The Hartree–Fock weight in chloramine, from energy moments

Chloramine, NH₂Cl, has the mirror plane yz, with z pointing from N to Cl and the NH₂ bisector tilted by ω from −z towards +y. It has N–H = 1.02 Å, N–Cl = 1.77 Å, ∠HNH = 105° and ω = 67°. Ĥ is the Coulomb Hamiltonian of 14 electrons (12 more are frozen) in 10 orbitals: 6a′² 7a′² 2a″² 8a′² 9a′² 3a″² 10a′² of Hartree–Fock (RHF) in cc-pVDZ, and the 3 virtual combinations closest to the STO-3G space. Its rounded integrals define a finite-basis problem, not the continuum one. Energies are in mEh, with totals counted from E(RHF) = −515.072 Eh. The Fock levels are 6a′ −1231 (50% on N), 7a′ −1011 (65% on Cl), 2a″ −690 (56% on N), 8a′ −598 (49% on N), 9a′ −527 (54% on Cl), 3a″ −452 (94% on Cl), 10a′ −409 (60% on Cl), 11a′ 257 (52% on N), 12a′ 559 (59% on H) and 4a″ 579 (59% on H). Percentages are uncertified weights of orbitals on sets of like atoms and, below, of vectors in excitations i → a of the RHF determinant (only the largest are listed).

ψ is the lowest of 2528 ¹A′ states (in Cs), with energy E₀. Bound w = |⟨Φ|ψ⟩|², for the RHF determinant Φ, from its Lanczos coefficients a_k (diagonal) and b_k, which encode its energy moments, and a sharp floor under the second level. Bounds are rounded outwards. Widths are taken from the printed bounds; other table entries, intermediate steps and diagnostics use unrounded values.

As exceptions, (V/D)², the share of the variance and the share of the slack come from the printed numbers.

The second ¹A′ level (90% 10a′ → 11a′), rounded down, is β = 194. A verified Cholesky factorization of Ĥ − β plus a rank-one term proves that only ψ lies below it (this step needs the whole matrix, and is not timed below). So w is Φ's whole weight below 194. These are the heaviest excitations in ψ, each with the norm V and mean energy D of its part of ĤΦ, and the first-order weight (V/D)² (all uncertified):
excitation | coupling V | energy D | (V/D)² | weight in ψ
8a′ 9a′ → 11a′² | 75 | 914 | 0.0067 | 0.0053
8a′² → 11a′² | 84 | 978 | 0.0074 | 0.0046
2a″² → 4a″² | 124 | 1732 | 0.0051 | 0.0044
9a′² → 11a′² | 70 | 877 | 0.0064 | 0.0042
2a″ 8a′ → 12a′ 4a″ | 96 | 1815 | 0.0028 | 0.0030

Their V² make up 31% of the variance, b₁² = 366.83². With a₁ = 0, Cantelli's inequality gives w ≥ 194²/(194² + 366.83²) ≈ 0.218. Next, a₂ = 1923.55, so the Ritz values are 961.775 ∓ √(961.775² + 366.83²) = −67.58 and 1991.13. As E₀ is below the first, averaging (Ĥ − 1991.13)² in Φ gives w ≤ (366.83² + 1991.13²)/2058.71² ≈ 0.968 (Gauss). For the other side, the pivots of the Lanczos matrix minus β start from d₁ = −194, with d₂ = 1923.55 − 194 + 366.83²/194 = 2423.2. Closing the chain with a* = β + b₂²/d₂ = 194 + 707.99²/2423.2 = 400.9 makes β an eigenvalue, with the levels −123.4, 194 and 2253.8 (Gauss–Radau) and the lowest eigenvector (1, −0.3363, 0.4542). No spectrum with these moments has less weight below β (Chebyshev–Markov–Stieltjes), so w ≥ 1/(1 + 0.3363² + 0.4542²) ≈ 0.757.

Repeating this for 10 steps (64 ms to find a_k and b_k), the lowest levels also enclose E₀ (Lehmann, Ritz). The last column uses the uncertified w = 0.95116:
k | a_k | b_k | d_k | a* | E₀ ≥ | E₀ ≤ | w ≥ | w ≤ | width/(1 − w)
1 | 0 | 367 | −194 | −500 | −693.7 | 0 | 0.218 | 1 | 16
2 | 1924 | 708 | 2423 | 401 | −123.4 | −67.5 | 0.757 | 0.968 | 4.3
3 | 2615 | 1255 | 2215 | 905 | −86.3 | −74.2 | 0.898 | 0.958 | 1.2
4 | 2847 | 1179 | 1942 | 909 | −79.2 | −76.1 | 0.935 | 0.954 | 0.39
5 | 3269 | 1561 | 2359 | 1227 | −77.47 | −76.57 | 0.9459 | 0.9523 | 0.13
6 | 3373 | 1457 | 2146 | 1183 | −77.00 | −76.71 | 0.9493 | 0.9517 | 0.049
7 | 3599 | 1793 | 2417 | 1524 | −76.86 | −76.75 | 0.95050 | 0.95141 | 0.019
8 | 3750 | 1935 | 2226 | 1877 | −76.820 | −76.776 | 0.95086 | 0.95130 | 0.0090
9 | 4333 | 2195 | 2456 | 2155 | −76.805 | −76.784 | 0.95101 | 0.95124 | 0.0047
10 | 5210 | 2389 | 3054 | 2063 | −76.7971 | −76.7879 | 0.95109 | 0.95121 | 0.0025

At k = 3, 89% of the slack is in the lower bound, whose spectrum puts 0.068 at 194. The true second level has 0.00011, and the heaviest excited levels have 0.0014 at 698 (26% 8a′ → 12a′), 0.0075 at 961 (33% 8a′² → 11a′²) and 0.0013 at 1314 (15% 2a″ 10a′ → 12a′ 4a″), uncertified. Lowering β to 59 or −23 would leave w ≥ 0.774 or 0.377. Knowing E₀ = −76.79 would give Eckart's w ≥ 194/270.79 ≈ 0.716, and Gordon's w ≤ 1/(1 + (76.79/366.83)²) ≈ 0.959, and then [0.926, 0.954] at k = 2, [0.9447, 0.9518] at k = 3 and [0.9496, 0.9514] at k = 4.

Varying N–Cl, with new orbitals each time:
N–Cl | b₁ | a₂ | b₂ | β | w ≥ (Cantelli) | w at k = 2 | w later | heaviest excitation
1.50 Å | 363 | 2131 | 698 | 366 | 0.503 | [0.893, 0.974] | [0.9622, 0.9660] at k = 4 | 0.35% 2a″² → 4a″²
1.77 Å | 367 | 1924 | 708 | 194 | 0.218 | [0.757, 0.968] | [0.9493, 0.9517] at k = 6 | 0.53% 8a′ 9a′ → 11a′²
2.10 Å | 367 | 1774 | 774 | 67 | 0.032 | [0.420, 0.963] | [0.9127, 0.9157] at k = 9 | 2.4% 9a′² → 11a′²
2.40 Å | 366 | 1707 | 818 | −10 | none | [0.106, 0.960] | [0.8546, 0.8592] at k = 11 | 3.9% 9a′ 10a′ → 11a′²
2.80 Å | 364 | 1667 | 850 | −77 | none | [0, 0.959] | [0.7480, 0.7528] at k = 15 | 15% 10a′² → 11a′²

So w falls at each step from 1.50 Å to 2.80 Å.